Lower bounds from spin-reflection positivity for a C₁₂H₁₂ non-Kekulé diradical with one hexagon in the extended Hubbard model

The molecule is C₁₂H₁₂, with the SMILES [CH2]C(=C)C([CH2])=Cc1ccccc1. Its 12 carbons, numbered in that order, have one π orbital each, and the 12 bonds are 1–2–3, 4–5, 6–7–…–12, 2–4, 4–6 and 7–12. The Hamiltonian is H = −t Σ hᵢⱼ + U Σ nᵢ↑nᵢ↓ + V Σ (nᵢ − 1)(nⱼ − 1), where hᵢⱼ = Σσ (c†ᵢσ cⱼσ + h.c.) hops along a bond. Here t = 1, U = 6 and V = 1 on the bonds, so energies are in units of t.

E(M) is the lowest energy of this finite lattice model with 12 π electrons and Sᶻ = M, that is, with total spin at least M. We certify these energies and the spin gap.

Bounds are rounded outwards (lower ones down, upper ones up), unless marked ≈. Differences and percentages come from the printed numbers, and errors marked < are rounded up.

Atoms 1, 3, 4, 7, 9 and 11 form one sublattice, against six in the other, and we start from half the difference, M = 0. Exchange particles and holes for the down spins, with a sign on one sublattice. A state becomes a 924×924 matrix W, indexed by the occupations a of six up electrons and b of six down holes. H acts as L(W) = TW + WT + D∘W, where T is the spinless hopping, ∘ multiplies entries, and D(a, b) = ½Σᵢⱼ Vᵢⱼ(aᵢ − bᵢ)(aⱼ − bⱼ) with Vᵢᵢ = 6. Moving one electron from atom 1 to 2 costs D = 6 − 1 = 5. The matrix V has no eigenvalue below 3.78, so the cross term −a·Vb is minus a Gram matrix.

Replacing a Hermitian W by |W| can't raise that term and changes no other, so some lowest state has W₀ ⪰ 0 (Lieb). If W ≻ 0 and L(W) ⪰ eW, then E(0) tr(W₀W) = tr(W₀L(W)) ≥ e tr(W₀W). This matrix form of Barta's bound needs only 924×924 factorizations for 853,776 amplitudes. The Hückel levels are ±2.212, ±1.925, ±1.297, ±1, ±0.849 and 0 (twice). W = 1 has L(W) = 2T, so the lowest six give e ≈ 2×(−7.283) = −14.566. The best determinant found gives −4.53412 and a converged Lanczos vector −5.66018. Errors below are measured from the latter, as shares of the correlation energy between the two, 1.12606.

The matrix exp(−βT) is a projected spin-density-wave state, and multiplying its entries by exp(−gD), a Jastrow factor, keeps it positive. With tr W² = 1 and δ = 10⁻⁷ added to the diagonal, the largest e and the Rayleigh quotient bracket E(0) (a dash is below −100):

β | g = 0 | g = 0.05 | g = 0.1 | g = 0.2 | g = 0.3
0.2 | [−9.1, −3.7] | [−10.0, −3.2] | [−10.8, −2.6] | [−12.2, −1.7] | [−13.1, −1.0]
0.4 | [−13.9, −4.84] | [−7.2, −4.71] | [−8.2, −4.2] | [−10.2, −3.0] | [−11.7, −2.0]
0.5 | [−29, −4.74] | [−8.6, −4.98] | [−7.3, −4.74] | [−9.4, −3.6] | [−11.1, −2.4]
1 | [–, −2.8] | [−37, −4.4] | [−12.7, −5.22] | [−7.3, −5.05] | [−9.3, −3.8]
2 | [–, −0.8] | [−66, −2.9] | [−25, −4.4] | [−12.5, −5.36] | [−10.1, −4.5]
5 | [–, 0.0] | [−80, −2.3] | [−41, −3.9] | [−25, −5.21] | [−25, −4.5]

The best lower bound here, at β = 0.4 and g = 0.05, errs by 137%, and the best upper bound, at β = 2 and g = 0.2, by 27%. Lanczos vectors grown from W = 1 needn't be positive, so δ is tuned for their lower bounds.

steps | least eigenvalue of W | δ | E(0) ≥ | error | E(0) ≤ | error
4 | −0.01 | 0.03 | −8.00 | 208% | −4.797 | 77%
8 | −0.009 | 0.03 | −8.68 | 268% | −5.474 | 17%
12 | −0.008 | 0.1 | −10.00 | 385% | −5.611 | 4.4%
16 | −0.005 | 0.03 | −10.62 | 440% | −5.6509 | 0.82%
24 | −3×10⁻⁴ | 0.003 | −8.78 | 277% | −5.65998 | 0.018%
32 | −2×10⁻⁵ | 10⁻⁴ | −6.67 | 90% | −5.66018 | <0.0009%

After 116 Lanczos steps, W's eigenvalues begin 0.452, 0.452, 0.215, 0.215 and 0.171, and two of the 924 are below 10⁻⁷. With δ = 10⁻¹⁰ it proves −5.66020 ≤ E(0) ≤ −5.66018, in 17 s. Other sectors go the same way.

M | size of W | free electrons | E(M) ≥ | E(M) ≤ | E(M) − E(M − 1)
0 | 924 | −14.566 | −5.6602 | −5.6601 | –
1 | 792 | −14.566 | −5.6115 | −5.6113 | [0.0486, 0.0489]
2 | 495 | −12.868 | −5.0183 | −5.0182 | [0.5930, 0.5933]
3 | 220 | −10.868 | −4.2673 | −4.2672 | [0.7509, 0.7511]
4 | 66 | −8.274 | −3.1089 | −3.1088 | [1.1583, 1.1585]
5 | 12 | −4.424 | −1.6305 | −1.6304 | [1.4783, 1.4785]
6 | 1 | 0.000 | 0.0000 | 0.0000 | [1.6304, 1.6305]

So the ground state is a singlet, and the lowest state of higher spin is 0.0486 to 0.0489 above it, against 0.000 for free electrons.